Weighted cluster bounds for the depleted Kondo model on the chain of edge-sharing hexagons at n = 1

Spin-½ electrons move on an infinite one-dimensional lattice with sites A, B, C and D in each cell. Each site i of kind B or C also has a localized spin ½, labelled i′. Each cell's bonds, with the far end's cell offset in brackets, are of three types:
  α (legs): A–B, B–A(1), with t = 1
  β (legs): C–D, D–C(1), with t = 1
  γ (rungs): A–C, with t = 0.5
Coordination numbers are 3 for A and C, and 2 for B and D.

  H = −Σ_bonds t T_ij + Σ_sites J_K S_i·S_i′,

with T_ij = Σ_σ (c†_iσ c_jσ + h.c.) and S_i the spin at i. Here J_K = 0 on A and D; J_K = 0.5 on B and C. There is n = 1 electron per site, and e is the ground-state energy per site. How well do clusters of 2 to 6 sites, and stars, bound e from below?

Bounds are rounded outwards (lower ones down, upper ones up), and levels are rounded down unless marked “about”. Gaps come from the printed numbers.

Single bonds. Sharing each site's terms equally among its bonds writes H as a sum of two-site operators h.
  α, 2 per cell (1 = A, 2 = B): h = −T_12 + 0.25 S_2·S_2′. With N = 0 to 4 electrons the lowest levels are 0, −3/32 − (1/32)√1033 ≥ −1.0982, −2.0032, −3/32 − (1/32)√1033 ≥ −1.0982 and 0.
  β, 2 per cell (1 = C, 2 = D): h = −T_12 + (1/6) S_1·S_1′. The levels are 0, −0.0625 − 0.0625√257 ≥ −1.0645, −2.0014, −0.0625 − 0.0625√257 ≥ −1.0645 and 0.
  γ, 1 per cell (1 = A, 2 = C): h = −0.5 T_12 + (1/6) S_2·S_2′. The levels are 0, −0.0625 − 0.0625√65 ≥ −0.5664, −1.0029, −0.0625 − 0.0625√65 ≥ −0.5664 and 0.
The minima add, so e ≥ [2 × (−2.0032) + 2 × (−2.0014) − 1.0029]/4 ≥ −2.2531.

Stars. Give each site its own terms and half of each of its bonds. Its neighbours then enter through a single orbital 2, with hopping ½√(Σt²).
  A: Σt² = 2 × 1² + 0.5², so h = −0.75 T_12, with lowest level −1.5 at N = 2.
  B: Σt² = 2 × 1², so h = −√0.5 T_12 + 0.5 S_1·S_1′, with lowest level −1.4342 at N = 2.
  C: Σt² = 2 × 1² + 0.5², so h = −0.75 T_12 + 0.5 S_1·S_1′, with lowest level −1.5186 at N = 2.
  D: Σt² = 2 × 1², so h = −√0.5 T_12, with lowest level −√2 ≥ −1.4143 at N = 2.
So e ≥ [−1.5000 − 1.4342 − 1.5186 − 1.4143]/4 ≥ −1.4668.

Upper bounds come from trial states. Uncorrelated sites, filled at random so as to minimize just the on-site terms, have energy −0.1875. A Fermi sea among frozen local spins (a net spin of 0.25 per site) gives e ≤ −1.3162. Matrix-product states of bond dimension 16, 40 and 100 give e ≤ −1.2516, −1.3040 and −1.3180, the last with Sᶻ = 1 per cell. A gap is the distance from a lower bound to −1.3180, relative to the energy −0.1875 + 1.3180 = 1.1305 gained over the uncorrelated sites.

Anderson's clusters. Averaging a ground state over the lattice's symmetries keeps its energy and gives equivalent terms equal means. So if a cluster operator h has the same total coefficient, for each type of term, as one cell of H, then 4e = ⟨h⟩, which is at least the lowest level λ of h over all sectors of particle number and Sᶻ. Particle–hole symmetry makes a chemical potential unnecessary. A cluster's means refer to the lowest state of h, or to a mixture if there are several. Several clusters (I, II, …) may share h, and then their λ add. In equal sharing, each of them counts once for every symmetric copy that it has per cell. The table gives the lower bound on e when each total is shared equally, and when the shares are optimized. Sites are named by position, so B1 is site B of cell 1.
row | sites | shape | bonds | largest sector | equal weights | optimized | gap | seconds
(a) | A0 B0 C0; C0 D0 C1 | path; path | 1α 1γ; 2β | 28 | −1.8004 | −1.7786 | 41% | <0.1
(b) | A0 B0 C0 D0 | path | 1α 1β 1γ | 104 | −2.0187 | −2.0187 | 62% | <0.1
(c) | A0 B0 C0 D0 A1 | path | 2α 1β 1γ | 325 | −1.7355 | −1.7354 | 37% | 0.1
(d) | B0 D0 A1 B1 C1 | tree | 2α 1β 1γ | 650 | −1.7605 | −1.7605 | 39% | <0.1
(e) | A0 B0 C0 D0 A1 C1 | 6-ring | 2α 2β 2γ | 2136 | −1.5504 | −1.5504 | 21% | 0.5
(f) | B0 D0 A1 B1 C1 D1 | tree | 2α 2β 1γ | 2136 | −1.4721 | −1.4721 | 14% | 0.3
With equal weights (b) loses to some smaller cluster. At equal size, optimized (f) beats (e) despite having fewer bonds. No row reaches the star bound.

Number the sites as listed, from 1. Row (a) has bonds α 12, γ 13 in I and β 12 23 in II. Its optimized weights round to
  h on I = −2 T_12 − 0.5 T_13 + 0.5 S_2·S_2′ + 0.02 S_3·S_3′.
  h on II = −2(T_12 + T_23)/2 + 0.48(S_1·S_1′ + S_3·S_3′)/2.
With 0, 1, 2, … electrons the lowest levels are about 0.00, −2.25, −4.130, −4.157, −4.130, −2.25, 0.00 on I; 0.00, −1.48, −2.84, −2.957, −2.84, −1.48, 0.00 on II. The proved minima give e ≥ [−4.1572 − 2.9571]/4 ≥ −1.7786.

Row (c) has bonds α 12 25, β 34, γ 13. In its certificate, h is the sum over rows of the coefficient times the average of the operators.
operators | equal share | mean at equal shares (uncertified) | optimized coefficient, rounded
T_ij on α bonds, total −2:
  T_12 | 1/2 | 1.38 | −1.02
  T_25 | 1/2 | 1.43 | −0.98
The terms that leave no choice add −2 T_34 − 0.5 T_13 + 0.5 S_2·S_2′ + 0.5 S_3·S_3′.
The levels are about 0.00, −2.28, −4.19, −5.75, −6.941, −6.941, −6.941, −5.75, −4.19, −2.28, 0.00. The proved minimum gives e ≥ −6.9415/4 ≥ −1.7354. Equal weights let ⟨T_25⟩ exceed ⟨T_12⟩ by 0.05, and the optimum brings both to about 1.40.

The gap 0.4174 of (c) splits among the terms of H by the difference of their uncertified means:
term | coefficient per site | mean in the bound | in the best trial state | part of the gap
T_ij on α bonds | −0.5 | 1.4018 | 1.2267 | 0.0876
T_ij on β bonds | −0.5 | 1.9567 | 1.2286 | 0.3641
T_ij on γ bonds | −0.125 | 0.3856 | 0.5832 | −0.0247
S_i·S_i′ on B | 0.125 | −0.0385 | −0.0882 | −0.0062
S_i·S_i′ on C | 0.125 | −0.0252 | −0.0519 | −0.0033
These approximate parts add up to 0.4175.

Result: −1.4668 ≤ e ≤ −1.3180, a gap of 13%. The lower bound comes from the stars, as worked above.